Bounds on the charge gap of pentadienal in the Hubbard model

The molecule is C₅H₆O, with the SMILES C=CC=CC=O. Its six heavy atoms, numbered in that order, have one π orbital each, and the five bonds are 1–2–3–4–5–6. The Hamiltonian is H = −t Σ hᵢⱼ + Σ εᵢnᵢ + U Σ nᵢ↑nᵢ↓, where hᵢⱼ = Σσ (c†ᵢσ cⱼσ + h.c.) hops along a bond. Here t = 1 and U = 2, so energies are in units of t. The site energy εᵢ is −1 on oxygen 6, and 0 elsewhere.

E(N) is the lowest energy of this finite lattice model with N π electrons and any spin. We bound Δ = E(7) + E(5) − 2E(6), the model's ionization energy less its electron affinity.

Bounds are rounded outwards (lower ones down, upper ones up). Differences and percentages come from the printed numbers.

The Hückel levels are −1.942, −1.497, −0.709, 0.241, 1.136 and 1.771, so six free electrons close a shell below a gap of 0.950. Atom by atom, the frontier orbitals are (0.52, 0.37, −0.26, −0.55, −0.13, 0.46) at −0.709 and (0.55, −0.13, −0.52, 0.26, 0.46, −0.37) at 0.241.

energy | N = 5 | N = 6 | N = 7 | second difference
free electrons | −7.587 | −8.296 | −8.055 | 0.950
least interaction energy | 0 | 0 | 2 | 2
best determinant found (upper bounds) | −5.570 | −5.181 | −3.997 | 0.795
Lanczos vector (upper bounds) | −5.892 | −5.659 | −4.307 | 1.119

The Lanczos vectors have spins 1/2, 0 and 1/2. To prove Δ > 0, lower bounds on E(5) and E(7) must add up to more than 2×(−5.659) = −11.318. For each N we minimize ⟨H⟩ over moments for which ⟨A†B⟩ is a positive semidefinite matrix and ⟨A†(Σnᵢ − N)⟩ = 0, and verify the dual solution in interval arithmetic. For N = 5 and 7 every multiplet has a member with total Sᶻ = ½, so that is fixed too. Rung 0 draws A and B from 1, cᵢσ, nᵢ, nᵢ↑nᵢ↓, cᵢ↑cᵢ↓ and the spins Sᵢ, and each later rung adds a family, all together with adjoints, spin-rotated images and i ↔ j.

rung | added | most moments | seconds | E(5) ≥ | E(6) ≥ | E(7) ≥ | Δ ≥ | Δ ≤
0 | – | 213 | 0.2 | −7.484 | −7.988 | −6.048 | −2.214 | 5.777
1 | nᵢ↓cᵢ↑ on the 6 atoms | 303 | 0.2 | −6.137 | −5.856 | −4.520 | 0.661 | 1.513
2 | Sᶻᵢcⱼ↑ + S⁻ᵢcⱼ↓ on the 5 bonds | 547 | 0.8 | −5.974 | −5.743 | −4.385 | 0.959 | 1.287
3 | Sᶻᵢcₖ↑ + S⁻ᵢcₖ↓ on the 4 pairs i, k two bonds apart | 851 | 2.3 | −5.944 | −5.695 | −4.358 | 1.016 | 1.191
4 | nᵢcⱼ↑ on the 5 bonds | 1257 | 7.0 | −5.923 | −5.687 | −4.338 | 1.057 | 1.175
5 | c†ⱼ↓cᵢ↑cᵢ↓ on the 5 bonds | 1755 | 12 | −5.904 | −5.670 | −4.319 | 1.095 | 1.141
6 | c†ᵢσ cⱼσ′ and cᵢσ cⱼσ′ on the 5 bonds | 1977 | 17 | −5.904 | −5.670 | −4.319 | 1.095 | 1.141

Rung 1 is the first to prove Δ > 0. By the last, six electrons are favoured over both 5 and 7 for every chemical potential between −5.659 + 5.904 = 0.245 and −4.319 + 5.659 = 1.340. From rung 2 on, the interaction provably widens the free gap of 0.950. Rung 2 shows that the determinants' 0.795 is too low. The last brackets on the three energies are 0.012, 0.011 and 0.012 wide, which makes that on Δ 0.046 wide, or 4.1% of the trial states' |Δ|.

Rung 6 gives these bounds when it is told less about the sector.

rung 6 with | E(5) ≥ | E(6) ≥ | E(7) ≥ | Δ ≥ | Δ ≤
no condition on Sᶻ | −5.928 | −5.670 | −4.341 | 1.049 | 1.141
only ⟨Σnᵢ⟩ = N | −5.928 | −5.670 | −4.342 | 1.048 | 1.141

These are some of the last rung's uncertified moments, with the trial states' in brackets.

moment | N = 5 | N = 6 | N = 7
⟨n₁⟩ | 0.737 (0.736) | 0.973 (0.973) | 1.090 (1.090)
⟨n₂⟩ | 0.834 (0.835) | 0.988 (0.989) | 1.060 (1.060)
⟨n₃⟩ | 0.762 (0.760) | 0.950 (0.950) | 1.106 (1.105)
⟨n₄⟩ | 0.779 (0.778) | 0.987 (0.987) | 1.140 (1.142)
⟨n₅⟩ | 0.805 (0.806) | 0.867 (0.865) | 1.047 (1.045)
⟨n₆⟩ | 1.083 (1.085) | 1.235 (1.237) | 1.557 (1.559)
Σ⟨nᵢ↑nᵢ↓⟩ | 0.624 (0.637) | 1.007 (1.018) | 1.666 (1.679)

For other values of U rung 6 gives:

U | E(5) | E(6) | E(7) | Δ ≥ | trial Δ | Δ ≤
1 | [−6.631, −6.628] | [−6.829, −6.827] | [−6.084, −6.080] | 0.939 | 0.946 | 0.950
4 | [−4.968, −4.926] | [−4.158, −4.127] | [−1.307, −1.263] | 1.979 | 2.065 | 2.127
8 | [−4.099, −4.029] | [−2.804, −2.774] | [3.637, 3.714] | 5.086 | 5.233 | 5.293
16 | [−3.485, −3.435] | [−1.938, −1.922] | [12.296, 12.353] | 12.655 | 12.762 | 12.794